Is there a complete gap above band 1 of a hexagonal lattice with plane group p3?

An atom in the infinite continuum has H = −∇² + V with

V = −2 [cos(2x − y) + cos(x − 2y) + cos(x + y)] − 1.5 [sin(2x − y) − sin(x − 2y) − sin(x + y)] + 1.5 [sin 2x − sin 2y − sin(2x − 2y)].

The coordinates are the phases bᵢ·r of the cell's reciprocal basis, so ∇² = ∂x² + ∂x∂y + ∂y², with energies in units of ħ²b₁²/2m. Reciprocal vectors G = (h, j) have integer entries, and |G|² = h² + hj + j². Bound Δ = min E₂(k) − max E₁(k), over the whole Brillouin zone of the primitive cell.

Bounds are rounded outwards (lower ones down, upper ones up), and squared distances are rounded up. Percentages and bounds on Δ come from the printed numbers, unless marked “before rounding” or “by slope”.

Term by term V ≥ −(2×3 + 1.5×3 + 1.5×3) = −15, and subdividing the cell proves V ≥ v = −9.9. Treated as separate oscillators (uncertified), the wells give Δ ≈ 2.3.

well at (in units of π) | per primitive cell | V | curvatures κ | quanta √(2κ) | lowest level
(2/3, 4/3) | 1 | −9.90 | 16.8, 16.8 | 5.80, 5.80 | −4.10
(0, 0) | 1 | −6.00 | 9.00, 9.00 | 4.24, 4.24 | −1.76
(0.75, 0.50) | 3 | −3.12 | 2.25, 10.1 | 2.12, 4.49 | 0.19
(4/3, 2/3) | 1 | −2.10 | 1.21, 1.21 | 1.56, 1.56 | −0.54

Symmetry and time reversal leave 1/6 of the zone, a triangle with corners Γ = (0, 0), K′ = (2/3, −1/3) and K = (1/3, 1/3), where |k|² ≤ 1/3. Plane waves up to a cutoff give upper bounds. On the rest H(k) ≥ d(G) = (|G| − |k|max)² − 9.9. If every d exceeds −2.2, subtracting Σ V|G⟩⟨G|V/(d + 2.2) over them (Schur) gives a lower matrix, whose levels below −2.2 are lower bounds at every k. Where a coarse search puts the edges, the two matrices give:

G² up to | waves | least d | E₁ at K′ | E₂ at Γ
3 | 13 | (√4 − 0.577)² − 9.9 ≈ −7.9 | ≤ −2.61, no lower bound | ≤ −1.42, no lower bound
4 | 19 | (√7 − 0.577)² − 9.9 ≈ −5.6 | ≤ −3.37, no lower bound | ≤ −1.82, no lower bound
13 | 55 | (√16 − 0.577)² − 9.9 ≈ 1.8 | [−4.83, −4.49] | [−2.321, −2.269]
27 | 97 | (√28 − 0.577)² − 9.9 ≈ 12.3 | [−4.5908, −4.5809] | [−2.28353, −2.28266]
49 | 187 | (√52 − 0.577)² − 9.9 ≈ 34.1 | [−4.58626, −4.58623] | [−2.28309, −2.28308]

With 187 waves, the symmetry points and corners show that Δ ≤ −2.28 + 4.59 = 2.31:

k | levels for V = 0 | E₁ | E₂
Γ | 0, 1 (×6) | [−4.59, −4.58] | [−2.29, −2.28]
M = (1/2, 0) | 1/4 (×2) | [−4.59, −4.58] | [−2.29, −2.28]
K′ | 1/3 (×3) | [−4.59, −4.58] | [−2.29, −2.28]

In between, use that H(k) − |k|² is affine in k. Cut the domain into six cells and freeze the lowest state of each centre. Its energy is at least E₁ and convex in k, so the corners prove E₁ ≤ −4.55:

corners | top Ritz value there
Γ, (1/3, −1/6), (1/6, 1/6) | −4.55, −4.55, −4.55
(1/6, 1/6), (1/3, −1/6), (1/3, 1/12) | −4.57, −4.55, −4.57
(1/6, 1/6), (1/3, 1/12), K | −4.57, −4.57, −4.55
(1/3, −1/6), (1/2, 0), (1/3, 1/12) | −4.55, −4.57, −4.57
(1/3, −1/6), K′, (1/2, 0) | −4.55, −4.55, −4.55
(1/3, 1/12), (1/2, 0), K | −4.57, −4.57, −4.55

For E₂, cut the domain afresh, and in each cell add to the lower matrix a large multiple of the projector on the centre's lowest state. That has rank one, so the least eigenvalue μ is still at most E₂. For any point c, μ − |k − c|² is concave in k, so its least value at the corners bounds the whole cell. With rounded entries this gives E₂ ≥ −2.32:

corners | μ there | c | squared distance to c | least difference
Γ, (1/3, −1/6), (1/6, 1/6) | −2.29, −2.29, −2.29 | (0.17, 0) | 0.03, 0.03, 0.03 | −2.32
(1/6, 1/6), (1/3, −1/6), (1/3, 1/12) | −2.29, −2.29, −2.29 | (0.25, 0) | 0.03, 0.03, 0.03 | −2.32
(1/6, 1/6), (1/3, 1/12), K | −2.29, −2.29, −2.29 | (0.25, 0.25) | 0.03, 0.03, 0.03 | −2.32
(1/3, −1/6), (1/2, 0), (1/3, 1/12) | −2.29, −2.29, −2.29 | (0.42, −0.08) | 0.03, 0.02, 0.03 | −2.32
(1/3, −1/6), K′, (1/2, 0) | −2.29, −2.29, −2.29 | (0.5, −0.17) | 0.03, 0.03, 0.03 | −2.32
(1/3, 1/12), (1/2, 0), K | −2.29, −2.29, −2.29 | (0.42, 0.17) | 0.03, 0.03, 0.03 | −2.32

Conversely, E₁ ≥ −4.58626 at M = (1/2, 0) and E₂ ≤ −2.28308 at Γ, so Δ ≤ 2.30318. The slack is the distance to that, as a share of its size. Now bisect the worst cell repeatedly, each half keeping its parent's bound if that is better. Here the corner values and distances aren't rounded. For comparison, the last column uses only that √(E + 9.9) has slope at most 1 in k, with at least as many cells.

cells | max E₁ ≤ | min E₂ ≥ | Δ ≥ | slack | time | Δ ≥, by slope
1 + 1 | −4.47 | −2.40 | 2.07 | 10% | 83 ms | −1.08
6 + 6 | −4.556 | −2.311 | 2.245 | 2.5% | 0.6 s | 0.54
24 + 24 | −4.578 | −2.290 | 2.288 | 0.66% | 1.9 s | 1.42
100 + 100 | −4.5843 | −2.2844 | 2.2999 | 0.14% | 8.3 s | 1.86
400 + 400 | −4.58576 | −2.28311 | 2.30265 | 0.023% | 30 s | 2.08
1600 + 400 | −4.58611 | −2.28311 | 2.30300 | 0.0078% | 48 s | 2.19

So 2.30300 ≤ Δ ≤ 2.30318, and the gap is complete. Before rounding, the cutoff's uncertainty in the two levels behind the upper bound makes up 11% of this interval. The cells that could still hold the edges are too spread out to locate them. The oscillator estimate is about 1.0 times the gap.

The same proof at other depths gives:

V scaled by | max E₁ | min E₂ | Δ
0.25 | [−0.15, −0.14] | [0.03, 0.04] | [0.17, 0.19]
0.5 | [−1.37, −1.35] | [−0.58, −0.57] | [0.77, 0.80]
0.75 | [−2.90, −2.89] | [−1.38, −1.37] | [1.51, 1.53]
1 | [−4.58626, −4.58611] | [−2.28311, −2.28308] | [2.30300, 2.30318]